15 strictly correlated electrons in a Gaussian dot with a dome-shaped core

In the continuous plane, 15 electrons have a density ρ that is the sum of a part ∝ (1 − r²/4) for r < 2, holding 1.5, and a part ∝ exp(−r²/4), holding 13.5. Pairs at distance d repel with w = 1/d. V is the least mean repulsion of any plan, a joint distribution of the 15 positions with density ρ.

Bounds on V and on integrals are rounded outwards (lower ones down, upper ones up), and percentages come from the printed numbers unless stated otherwise. The tangent's constant term is rounded down.

For a closed-form bound, project each position stereographically to a unit vector X in three dimensions, with r = 1.3 on the equator. Then 1/d = cc′/|X − X′| for c² = 2.6/(1.69 + r²). By its tangent in |X − X′|² near 1.45², 1/|X − X′| is at least 0.7064 + 0.328 X·X′. The pair sums are squares of Σc and ΣcX less self-terms, and a mean square is at least the squared mean. With ∫ρc ≥ 11.97, ∫ρc² ≤ 10.34 and |∫ρcX| ≥ 0.36, this gives V ≥ ½[0.7064(11.97² − 10.34) + 0.328(0.36² − 10.34)] ≥ 45.2.

Upper bounds. The mean number N(r) within r is 1, 2, … at r = 0.500, 0.719, 0.897, 1.06, 1.20, 1.35, 1.50, 1.65, 1.81, 1.99, 2.21, 2.45, 2.76, 3.23. Cut ρ into 1500 thin annuli of equal weight, deal them into 100 equally likely configurations, optimize each one's angles and rotate it at random. Placing electrons at N(r) = t, 1 + t, 2 + t, … for 0 < t < 1 gives V ≤ 51.745, the zigzag t, 2 − t, 2 + t, 4 − t, 4 + t, … gives 51.640, and annealing the deal gives 51.608 (6 s).

Lower bounds. Suppose w ≥ g = u(r) + u(r′) + Σ_{l≤L} K_l(r, r′) cos lθ at all radii and mutual angles θ, where each kernel K_l is positive semidefinite. Summed over all pairs and self-pairs, its term is a sum of squared multipole moments, which average at least those of ρ (zero for l > 0). So V ≥ 14∫ρu + ½∬ρρK₀ − ½Σ∫ρK_l(r, r). A semidefinite program finds g in 20 radial splines, and interval arithmetic checks it everywhere, lowering it slightly where needed. Gaps to the best plan are relative to its repulsion:
L | unknowns | V ≥ | gap | time | g at r = r′ = 1.6
0 | 210 | 36.029 | 30% | 5 s | 0.312
1 | 420 | 45.868 | 11% | 8 s | 0.440 + 0.189 cos θ
2 | 630 | 49.408 | 4.3% | 7 s | 0.514 + 0.292 cos θ + 0.091 cos 2θ
3 | 840 | 50.812 | 1.5% | 8 s | 0.564 + 0.367 cos θ + 0.151 cos 2θ + 0.048 cos 3θ
4 | 1050 | 51.340 | 0.52% | 10 s | 0.597 + 0.420 cos θ + 0.191 cos 2θ + 0.081 cos 3θ + 0.026 cos 4θ
6 | 1470 | 51.558 | 0.097% | 16 s | 0.628 + 0.471 cos θ + 0.233 cos 2θ + 0.114 cos 3θ + 0.051 cos 4θ + 0.019 cos 5θ + 0.005 cos 6θ
8 | 1890 | 51.560 | 0.093% | 23 s | 0.627 + 0.470 cos θ + 0.232 cos 2θ + 0.113 cos 3θ + 0.051 cos 4θ + 0.019 cos 5θ + 0.005 cos 6θ
Terms of g under 0.0005 in size are left out.

So 51.560 ≤ V ≤ 51.608. What follows is uncertified. In the best plan, multipole fluctuations account for 17% of the unrounded gap (l = 1), 7% (l = 2), 2% (l = 3) and 3% (l = 4). The rest is any other l, w − g on the plan's pairs, and discretization.

The bound's derivative approximates the Kantorovich potential v = δV/δρ; a trap −v would balance the repulsion. The last three columns are averages over the best plan, for an electron at r and for the count within r:
r | N(r) | ρ | v − v(4.1) | r² × outward force | distance to nearest neighbour | count's variance
0.22 | 0.20 | 1.3 | 7.00 | 0.04 | 0.88 | 0.2
0.38 | 0.59 | 1.3 | 6.86 | 0.17 | 0.89 | 0.2
0.74 | 2.11 | 1.1 | 6.32 | 1.10 | 0.93 | 0.3
1 | 3.64 | 1.0 | 5.75 | 2.37 | 0.97 | 0.3
1.2 | 4.97 | 0.90 | 5.26 | 3.70 | 1.0 | 0.4
1.5 | 7.02 | 0.72 | 4.46 | 6.03 | 1.1 | 0.2
1.7 | 8.33 | 0.59 | 3.92 | 7.67 | 1.1 | 0.3
2 | 10.03 | 0.40 | 3.16 | 9.66 | 1.2 | 0.3
2.3 | 11.40 | 0.29 | 2.48 | 11.22 | 1.4 | 0.3
2.7 | 12.82 | 0.17 | 1.71 | 12.50 | 1.6 | 0.5
3.5 | 14.37 | 0.050 | 0.586 | 13.87 | 2.1 | 0.2
4.1 | 14.80 | 0.016 | 0 | 14.17 | 2.6 | 0.2

How closely the rounded series for g follow w at r = r′ = 1.6 (rounded and not yet lowered, they can slightly exceed it):
θ | w | L = 1 | L = 2 | L = 4 | L = 8
15° | 2.394 | 0.623 | 0.875 | 1.238 | 1.392
30° | 1.207 | 0.604 | 0.812 | 1.043 | 1.103
45° | 0.817 | 0.574 | 0.720 | 0.811 | 0.815
60° | 0.625 | 0.535 | 0.615 | 0.618 | 0.622
75° | 0.513 | 0.489 | 0.511 | 0.496 | 0.512
90° | 0.442 | 0.440 | 0.423 | 0.432 | 0.441
105° | 0.394 | 0.391 | 0.360 | 0.393 | 0.391
120° | 0.361 | 0.346 | 0.323 | 0.360 | 0.359
150° | 0.324 | 0.276 | 0.307 | 0.316 | 0.322
180° | 0.312 | 0.251 | 0.313 | 0.313 | 0.313

Each program's dual is a relaxed pair distribution. In any plan 15 + 2⟨Σ_{i<j} cos lθ⟩ is a mean square, but these distributions need to keep it nonnegative only for l ≤ L:
l | L = 1 | L = 2 | L = 4 | L = 8 | plan
1 | 0.1 | 0.2 | 0.1 | 0.04 | 0.2
2 | −186 | 0.4 | 1.6 | 1.7 | 1.8
3 | 54 | −171 | 0.2 | 1.3 | 1.8
4 | 200 | 70 | 8 | 1.2 | 0.5
5 | −45 | 26 | −111 | 16 | 24
6 | −144 | 159 | 95 | 3 | 2.4